Traces of powers of H for the XXZ model on a triangle

Each site has a spin ½ with Pauli matrices X, Y, Z, and a string is a product of these. From symmetries and four moments of the spectrum, bound the lowest eigenvalue E₀ of
  (a) H = 4X₁X₂ + 4Y₁Y₂ + 4X₁X₃ + 4Y₁Y₃ + 4X₂X₃ + 4Y₂Y₃ − 3Z₁Z₂ − 3Z₁Z₃ − 3Z₂Z₃
  (b) H = −X₁X₂ − Y₁Y₂ − X₁X₃ − Y₁Y₃ + 3X₂X₃ + 3Y₂Y₃ − 3Z₁Z₂ − 3Z₁Z₃ − 3Z₂Z₃

Bounds are rounded outwards (lower ones down, upper ones up). Percentages come from the rounded numbers as printed.

(a) Let τ be the trace divided by 8, which picks out the constant term. Then τ(H) = 0 and τ(H²) = 16 + 16 + 16 + 16 + 16 + 16 + 9 + 9 + 9 = 123. The commuting pairs give
  2(4X₁X₂)(4Y₁Y₂) = −32Z₁Z₂
  2(4X₁X₂)(4X₁X₃) = 32X₂X₃
  2(4X₁X₂)(4X₂X₃) = 32X₁X₃
  2(4X₁X₂)(−3Z₁Z₂) = 24Y₁Y₂
  2(4Y₁Y₂)(4Y₁Y₃) = 32Y₂Y₃
  2(4Y₁Y₂)(4Y₂Y₃) = 32Y₁Y₃
  2(4Y₁Y₂)(−3Z₁Z₂) = 24X₁X₂
  2(4X₁X₃)(4Y₁Y₃) = −32Z₁Z₃
  2(4X₁X₃)(4X₂X₃) = 32X₁X₂
  2(4X₁X₃)(−3Z₁Z₃) = 24Y₁Y₃
  2(4Y₁Y₃)(4Y₂Y₃) = 32Y₁Y₂
  2(4Y₁Y₃)(−3Z₁Z₃) = 24X₁X₃
  2(4X₂X₃)(4Y₂Y₃) = −32Z₂Z₃
  2(4X₂X₃)(−3Z₂Z₃) = 24Y₂Y₃
  2(4Y₂Y₃)(−3Z₂Z₃) = 24X₂X₃
  2(−3Z₁Z₂)(−3Z₁Z₃) = 18Z₂Z₃
  2(−3Z₁Z₂)(−3Z₂Z₃) = 18Z₁Z₃
  2(−3Z₁Z₃)(−3Z₂Z₃) = 18Z₁Z₂
so H² = 123 − 14Z₁Z₂ + 56X₂X₃ + 56X₁X₃ + 56Y₁Y₂ + 56Y₂Y₃ + 56Y₁Y₃ + 56X₁X₂ − 14Z₁Z₃ − 14Z₂Z₃. Pairing equal strings, τ(H³) = 4·56 + 4·56 + 4·56 + 4·56 + 4·56 + 4·56 − 3·(−14) − 3·(−14) − 3·(−14) = 1470 and τ(H⁴) = 123² + 14² + 56² + 56² + 56² + 56² + 56² + 56² + 14² + 14² = 34533.

By Samuelson's inequality, a value taken by a fraction w of a list is within √(variance·(1/w − 1)) of its mean. With w = 1/8, E₀ ≥ −√(123·7) = −√861 ≥ −29.3429. But X₁X₂X₃ and Z₁Z₂Z₃ commute with H and anticommute with each other, so every level is at least double. Then w = 1/4 and E₀ ≥ −3√41 ≥ −19.2094.

The same inequality holds for the spectrum of (H − 7)². For (H − a)², the mean is τ(H²) + a² and the variance is τ(H⁴) − τ(H²)² − 4aτ(H³) + 4a²τ(H²). Here the mean is 123 + 49 = 172 and the variance is 34533 − 15129 − 41160 + 24108 = 2352. So (E₀ − 7)² ≤ 172 + √(2352·3) = 256, and E₀ ≥ −9.

The best mixed state proportional to (H − b)² has as its energy the lower root of τ(H²)x² − τ(H³)x − τ(H²)². From 123x² − 1470x − 15129 = 0, E₀ ≤ −6.6223. To do better, take the state (unnormalized, with Z = 1 on ↑):
  |↑↑↑⟩ on sites 1, 2 and 3, with ⟨X₁X₂⟩ = ⟨X₁X₃⟩ = ⟨Y₁Y₂⟩ = ⟨Y₁Y₃⟩ = ⟨X₂X₃⟩ = ⟨Y₂Y₃⟩ = 0, ⟨Z₁Z₂⟩ = ⟨Z₁Z₃⟩ = ⟨Z₂Z₃⟩ = 1
This gives ⟨H⟩ = −3 − 3 − 3 = −9. The bounds meet, so E₀ = −9.

(b) Here τ(H²) = 1 + 1 + 1 + 1 + 9 + 9 + 9 + 9 + 9 = 49. The commuting pairs give
  2(−X₁X₂)(−Y₁Y₂) = −2Z₁Z₂
  2(−X₁X₂)(−X₁X₃) = 2X₂X₃
  2(−X₁X₂)(3X₂X₃) = −6X₁X₃
  2(−X₁X₂)(−3Z₁Z₂) = −6Y₁Y₂
  2(−Y₁Y₂)(−Y₁Y₃) = 2Y₂Y₃
  2(−Y₁Y₂)(3Y₂Y₃) = −6Y₁Y₃
  2(−Y₁Y₂)(−3Z₁Z₂) = −6X₁X₂
  2(−X₁X₃)(−Y₁Y₃) = −2Z₁Z₃
  2(−X₁X₃)(3X₂X₃) = −6X₁X₂
  2(−X₁X₃)(−3Z₁Z₃) = −6Y₁Y₃
  2(−Y₁Y₃)(3Y₂Y₃) = −6Y₁Y₂
  2(−Y₁Y₃)(−3Z₁Z₃) = −6X₁X₃
  2(3X₂X₃)(3Y₂Y₃) = −18Z₂Z₃
  2(3X₂X₃)(−3Z₂Z₃) = 18Y₂Y₃
  2(3Y₂Y₃)(−3Z₂Z₃) = 18X₂X₃
  2(−3Z₁Z₂)(−3Z₁Z₃) = 18Z₂Z₃
  2(−3Z₁Z₂)(−3Z₂Z₃) = 18Z₁Z₃
  2(−3Z₁Z₃)(−3Z₂Z₃) = 18Z₁Z₂
so H² = 49 + 16Z₁Z₂ + 20X₂X₃ − 12X₁X₃ − 12Y₁Y₂ + 20Y₂Y₃ − 12Y₁Y₃ − 12X₁X₂ + 16Z₁Z₃. Pairing equal strings, τ(H³) = 12 + 12 + 12 + 12 + 3·20 + 3·20 − 3·16 − 3·16 = 72 and τ(H⁴) = 49² + 16² + 20² + 12² + 12² + 20² + 12² + 12² + 16² = 4289.

With w = 1/8, E₀ ≥ −√(49·7) = −7√7 ≥ −18.5203. Again every level is at least double. Then w = 1/4 and E₀ ≥ −7√3 ≥ −12.1244.

The same inequality holds for the spectrum of (H − 4)². Here the mean is 49 + 16 = 65 and the variance is 4289 − 2401 − 1152 + 3136 = 3872. So (E₀ − 4)² ≤ 65 + √(3872·3) = 65 + 44√6, and E₀ ≥ −9.1445.

From 49x² − 72x − 2401 = 0, E₀ ≤ −6.3037. To do better, take the state:
  |↑↑↑⟩ on sites 1, 2 and 3, with ⟨X₁X₂⟩ = ⟨X₁X₃⟩ = ⟨Y₁Y₂⟩ = ⟨Y₁Y₃⟩ = ⟨X₂X₃⟩ = ⟨Y₂Y₃⟩ = 0, ⟨Z₁Z₂⟩ = ⟨Z₁Z₃⟩ = ⟨Z₂Z₃⟩ = 1
This gives ⟨H⟩ = −3 − 3 − 3 = −9.

Hence −9.1445 ≤ E₀ ≤ −9, a gap of 1.6% of the trial energy's depth below the spectrum's mean (at 0). Numerically (uncertified) E₀ ≈ −9.0000, so the lower bound has all of the slack.